Two qubits with XY exchange, and one mode with transverse coupling

With Pauli matrices X, Y, Z and an untruncated oscillator a, in units of a's quantum,
H = Z₁ + Z₂ + X₁X₂ + Y₁Y₂ + a†a + 0.6(X₁ + X₂)(a + a†).
Bound the ground energy E from below, by sums of squares and by constraints on the ground state's moments.

Bounds are rounded outwards (lower ones down, upper ones up). Gaps and percentages come from the printed numbers, unless stated otherwise.

H is real and commutes with Z₁Z₂(−1)^(a†a) and the relabelling (2 → 1, 1 → 2). A Ritz state with up to 10 quanta gives E ≤ −2.18633180, which is S ≈ 0.186 below the uncoupled level at −2.000. Dropping the square A†A with A = 0.6(X₁ + X₂) + a leaves −0.72 + Z₁ + Z₂ + 0.28X₁X₂ + Y₁Y₂, so E ≥ −2.8457, a gap of 3.5 S.

Any other squares A†A may be dropped too, if what remains acts on the qubits alone. Letting A combine a, a† and qubit operators of the same symmetry gives −2.1910, closing 99% of that gap. Further terms in A, the best pair first, with the runners-up in brackets:
Z₁Z₂a and Z₁Z₂a†: −2.1880, 99.7% closed (in their place, the pair with Y₁Y₂a would reach about −2.1887 and that with X₁X₂a −2.1887).

Pruned and rounded, such a certificate is H = R + Σ Qᵢⱼvᵢ†vⱼ, with Q positive semidefinite and given by its lower triangle:
v = (X₁ + X₂, i(Y₁ + Y₂), a, a†),
Q = [0.51; −0.49, 0.51; 0.37, −0.26, 0.84; 0.23, −0.26, 0, 0.16].
Expanding reproduces H's terms with oscillators, here up to adjoints and relabelling:
X₁a: 0.37 + 0.23 = 0.6
a†a: 0.84 + 0.16 = 1
iY₁a: 0.26 − 0.26 = 0
What remains is R = −2.2 + 0.02(Z₁ + Z₂) − 0.02(X₁X₂ + Y₁Y₂), whose lowest eigenvalue gives E ≥ −2.24. This short version closes 92% of the first gap.

Allowing every A that is linear in the oscillator is the same as minimizing ⟨H⟩ over moments of degree 2 with all ⟨A†A⟩ ≥ 0, and gives −2.18644. An eigenstate also has ⟨[H, O]⟩ = 0, which that optimum violates. Of the most violated cases, these four gain most, with shares from unrounded bounds:
[H, X₁X₂a²] = −1.2(X₁a + X₂a) − 2X₁X₂a² + 2i(X₁Y₂a² + Y₁X₂a²) has the mean −0.0035. Imposed alone, it closes under 1% of what is left.
[H, X₁a] = −0.6 − 0.6X₁X₂ − X₁a + 2iY₁a − 2iZ₁Y₂a has the mean 5.6e-4. Imposed alone, it closes under 1% of what is left.
[H, iY₁Z₂a] = 0.6(Y₁Y₂ − Z₁Z₂) − 2X₂a + 2X₁Z₂a − iY₁Z₂a + 1.2(Y₁Y₂a² + Y₁Y₂a†a − Z₁Z₂a² − Z₁Z₂a†a) has the mean 5.6e-4. Imposed alone, it closes under 1% of what is left.
[H, X₁Z₂a] = −0.6Z₂ − 0.6iX₁Y₂ − 2iY₂a − X₁Z₂a + 2iY₁Z₂a − 1.2i(X₁Y₂a² + X₁Y₂a†a) has the mean 2.5e-4. Imposed alone, it closes under 1% of what is left.
A ground state has ⟨O†[H, O]⟩ ≥ 0 as well, since O cannot lower its energy. One case limits the fourth moment:
O = a²: ⟨1.2(X₁a†²a + X₂a†²a) + 2a†²a²⟩ ≤ 0.

In the table O runs over the products whose commutator fits the degree, and ⟨Oᵢ†[H, Oⱼ]⟩ is a positive matrix.
constraints | moments | lower bound | gap/S | time
degree 2: squares | 19 | −2.18644 | 5.8e-4 | 20 ms
and [H, O] | 19 | −2.186386 | 2.9e-4 | 20 ms
and O†[H, O] | 19 | −2.186386 | 2.9e-4 | 40 ms
degree 4: squares alone | 44 | −2.18644 | 5.8e-4 | 40 ms
and O†[H, O] for O = a² | 44 | −2.186358 | 1.4e-4 | 30 ms
and [H, O] | 44 | −2.186344 | 6.6e-5 | 30 ms
and O†[H, O] | 44 | −2.18633195* | 8.1e-7 | 0.1 s
*Proved, but the solver was too inaccurate to tell whether these constraints give more.
Squares of degree 4 alone gain nothing, as their quartic terms cannot cancel. The solver's residuals are bounded with the ground state's ‖aᵏψ‖ ≤ 1.2ᵏ, which follows from taking those powers for O. Maximizing ⟨H⟩ under the last row's constraints gives E ≤ −2.1863316 with no trial state.

With ⟨H⟩ held below the Ritz bound, the sixth row encloses these moments of the equal mixture of ground states:
moment | first row's optimum (uncertified) | proved
⟨Z₁⟩ | −0.943 | [−0.9433, −0.9431]
⟨X₁X₂⟩ | 0.146 | [0.1459, 0.1460]
⟨Y₁Y₂⟩ | −0.052 | [−0.0517, −0.0515]
⟨X₁a⟩ | −0.209 | [−0.2085, −0.2084]
⟨a²⟩ | 0.251 | [0.2500, 0.2502]
⟨a†a⟩ | 0.107 | [0.1059, 0.1060]